Handy–Bessis bounds for a symmetric top in the potential −5 cos²θ + 50 cos³θ + 40 cos⁴θ, with M = 1 and K = −2

A symmetric top, whose axis is at an angle θ to a field, has H = J² + V with V = −5 cos²θ + 50 cos³θ + 40 cos⁴θ. Energies are in units of the rotational constant B, and leave out the constant (A − B)K². The angular momentum is M = 1 about the field and K = −2 about the axis, and J is not truncated. Bound the lowest level of this sector, E₀.

Bounds, including derived ones, are rounded outwards (lower ones down, upper ones up). Widths and widening factors come from the printed numbers.

Let z = cos θ, with a prime for d/dz. The lowest state has no node, so μₜ = ∫zᵗ Gψ dz, with G = (1 − z)^(3/2) (1 + z)^(1/2), are the moments of a positive measure. For a test function Gh, (H − E)Gh = GR with
  R = (z² − 1)h″ + (6z + 2)h′ + (40z⁴ + 50z³ − 5z² + 6 − E)h.
At E = E₀, ∫GRψ dz = 0. Taking h = zᵗ gives
  40μₜ₊₄ + 50μₜ₊₃ − 5μₜ₊₂ + [(t + 2)(t + 3) − E]μₜ + 2tμₜ₋₁ − t(t − 1)μₜ₋₂ = 0
With μ₀ = 1, in terms of E, μ₁, μ₂ and μ₃,
  μ₄ = −0.15 + 0.025E + 0.125μ₂ − 1.25μ₃
  μ₅ = (22 − 5E − 48μ₁ + 4Eμ₁ − 25μ₂ + 270μ₃)/160
  μ₆ = (−90 + 27E + 176μ₁ − 20Eμ₁ − 185μ₂ + 16Eμ₂ − 1450μ₃)/640
  μ₇ = (494 − 145E − 592μ₁ + 108Eμ₁ + 491μ₂ − 80Eμ₂ + 5870μ₃ + 64Eμ₃)/2560

Their Hankel matrix must be positive, also when weighted by 1 − z². For instance,
  μ₂μ₄ − μ₃² = −0.15μ₂ + 0.025Eμ₂ + 0.125μ₂² − 1.25μ₂μ₃ − μ₃² ≥ 0
Where that fails, some h has R > 0, which the integral above forbids at E₀. At E = −3,
  h = z² + 0.3z + 0.3
  h′ = 2z + 0.3
  h″ = 2
  R = 40z⁶ + 62z⁵ + 22z⁴ + 13.5z³ + 21.5z² + 8.5z + 1.3
R is positive for −1 < z < 1, with minimum 0.30 at z ≈ −0.902. As h > 0 too, the local energy E + R/h exceeds E, and E₀ > −3 (Barta).
At E = −1.53,
  h = −z⁶ + 3z⁴ − 2z³ + 1.8z² − 1.5z + 0.99
  h′ = −6z⁵ + 12z³ − 6z² + 3.6z − 1.5
  h″ = −30z⁴ + 36z² − 12z + 3.6
  R = −40z¹⁰ − 50z⁹ + 125z⁸ + 70z⁷ − 116.53z⁶ + 28z⁵ + 116.19z⁴ + 17.94z³ − 14.196z² − 1.095z + 0.8547
R is positive for −1 < z < 1, with minimum 0.024 at z ≈ −0.815. Also h > 0, so E₀ > −1.53.
At E = 3,
  h = −z² + 2z
  h′ = −2z + 2
  h″ = −2
  R = −40z⁶ + 30z⁵ + 105z⁴ − 10z³ − 17z² + 14z + 6
R is positive for −1 < z < 1, with minimum 0.52 at z ≈ −0.418. Here h changes sign at z = 0. Kept only where h < 0, so that hR < 0, the test function is a trial state of energy below E, so E₀ < 3.
At E = −1.3,
  h = z⁶ + z⁵ − 0.7z⁴ + 0.5z³ − 0.5z² + 0.6z − 0.249
  h′ = 6z⁵ + 5z⁴ − 2.8z³ + 1.5z² − z + 0.6
  h″ = 30z⁴ + 20z³ − 8.4z² + 3z − 1
  R = 40z¹⁰ + 90z⁹ + 17z⁸ − 20z⁷ + 81.8z⁶ + 65.8z⁵ − 27.77z⁴ − 25.4z³ + 1.995z² + 2.98z + 0.3823
R is positive for −1 < z < 1, with minimum 0.0041 at z ≈ −0.725. Here h changes sign at z ≈ 0.513, so E₀ < −1.3.
The table has the best bounds found as more moments are used, each with an exactly checked h. Diagonalization guides the search for E. The interval's width is relative to the first excitation energy in this sector, E₁ − E₀ ≈ 10.2.

moments up to | matrix size | E₀ | width | seconds
z⁴ | 3 | [−9.1, 91.3] | 9.8 | 0.03
z⁶ | 4 | [−2.5, 1.8] | 0.42 | 0.03
z⁸ | 5 | [−1.64, −0.8] | 0.082 | 0.03
z¹⁰ | 6 | [−1.50, −1.32] | 0.018 | 0.04
z¹² | 7 | [−1.4105, −1.4063] | 4.1×10⁻⁴ | 0.06
z¹⁴ | 8 | [−1.4088, −1.4068] | 2.0×10⁻⁴ | 0.05
z¹⁶ | 9 | [−1.407813, −1.407760] | 5.2×10⁻⁶ | 0.07
z²⁰ | 11 | [−1.4077933, −1.4077926] | 6.9×10⁻⁸ | 0.1

With moments up to z⁸: leaving out the matrix weighted by 1 − z² widens the interval to [−1.64, 0.7], by a factor of 2.8.

Perturbation theory about the free top multiplies its lowest state by 1 + h₁ + h₂ + …, with
  h₁ = (−195z + 15z² − 185z³ − 120z⁴)/108
  h₂ = (5270775z + 82838775z² + 19505675z³ + 107974650z⁴ + 70740810z⁵ + 41888700z⁶ + 48886200z⁷ + 14968800z⁸)/35026992
Its partial sums, of the terms as rounded, compare with the best bounds on E₀ as follows.

order | energy term | sum | (sum − nearer bound)/(E₁ − E₀)
0 and 1 | 19/9 ≈ 2.1111 | 2.1111 | 0.34
2 | ≈ −4.4290 | −2.3179 | −0.089
3 | ≈ 0.9455 | −1.3724 | 0.0035
4 | ≈ −1.1544 | −2.5268 | −0.11
5 | ≈ 3.2146 | 0.6878 | 0.21
6 | ≈ −4.0043 | −3.3165 | −0.19

Let E* be the lowest level for M = 2. With test functions (1 − z)² h,
  R = (z² − 1)h″ + (6z + 4)h′ + (40z⁴ + 50z³ − 5z² + 6 − E)h
  40μₜ₊₄ + 50μₜ₊₃ − 5μₜ₊₂ + [(t + 2)(t + 3) − E]μₜ + 4tμₜ₋₁ − t(t − 1)μₜ₋₂ = 0
  μ₄ = −0.15 + 0.025E + 0.125μ₂ − 1.25μ₃
  μ₅ = (14 − 5E − 48μ₁ + 4Eμ₁ − 25μ₂ + 270μ₃)/160
  μ₆ = (−50 + 27E + 112μ₁ − 20Eμ₁ − 185μ₂ + 16Eμ₂ − 1450μ₃)/640
At E = −6.2,
  h = z² + 0.3z + 0.26
  h′ = 2z + 0.3
  h″ = 2
  R = 40z⁶ + 62z⁵ + 20.4z⁴ + 11.5z³ + 24.9z² + 13.46z + 2.372
R is positive for −1 < z < 1, with minimum 0.063 at z ≈ −0.880. Also h > 0, so E* > −6.2.
At E = −5.4,
  h = z⁴ + 2.5z³ + 0.64z − 0.17
  h′ = 4z³ + 7.5z² + 0.64
  h″ = 12z² + 15z
  R = 40z⁸ + 150z⁷ + 120z⁶ + 13.1z⁵ + 72.6z⁴ + 92.8z³ + 18.85z² − 3.864z + 0.622
R is positive for −1 < z < 1, with minimum 0.011 at z ≈ −0.672. Here h changes sign at z ≈ 0.220, so E* < −5.4.
Moments up to z²⁰ put E* in [−5.7460485, −5.7460484], and E* − E₀ in [−4.3382559, −4.3382551].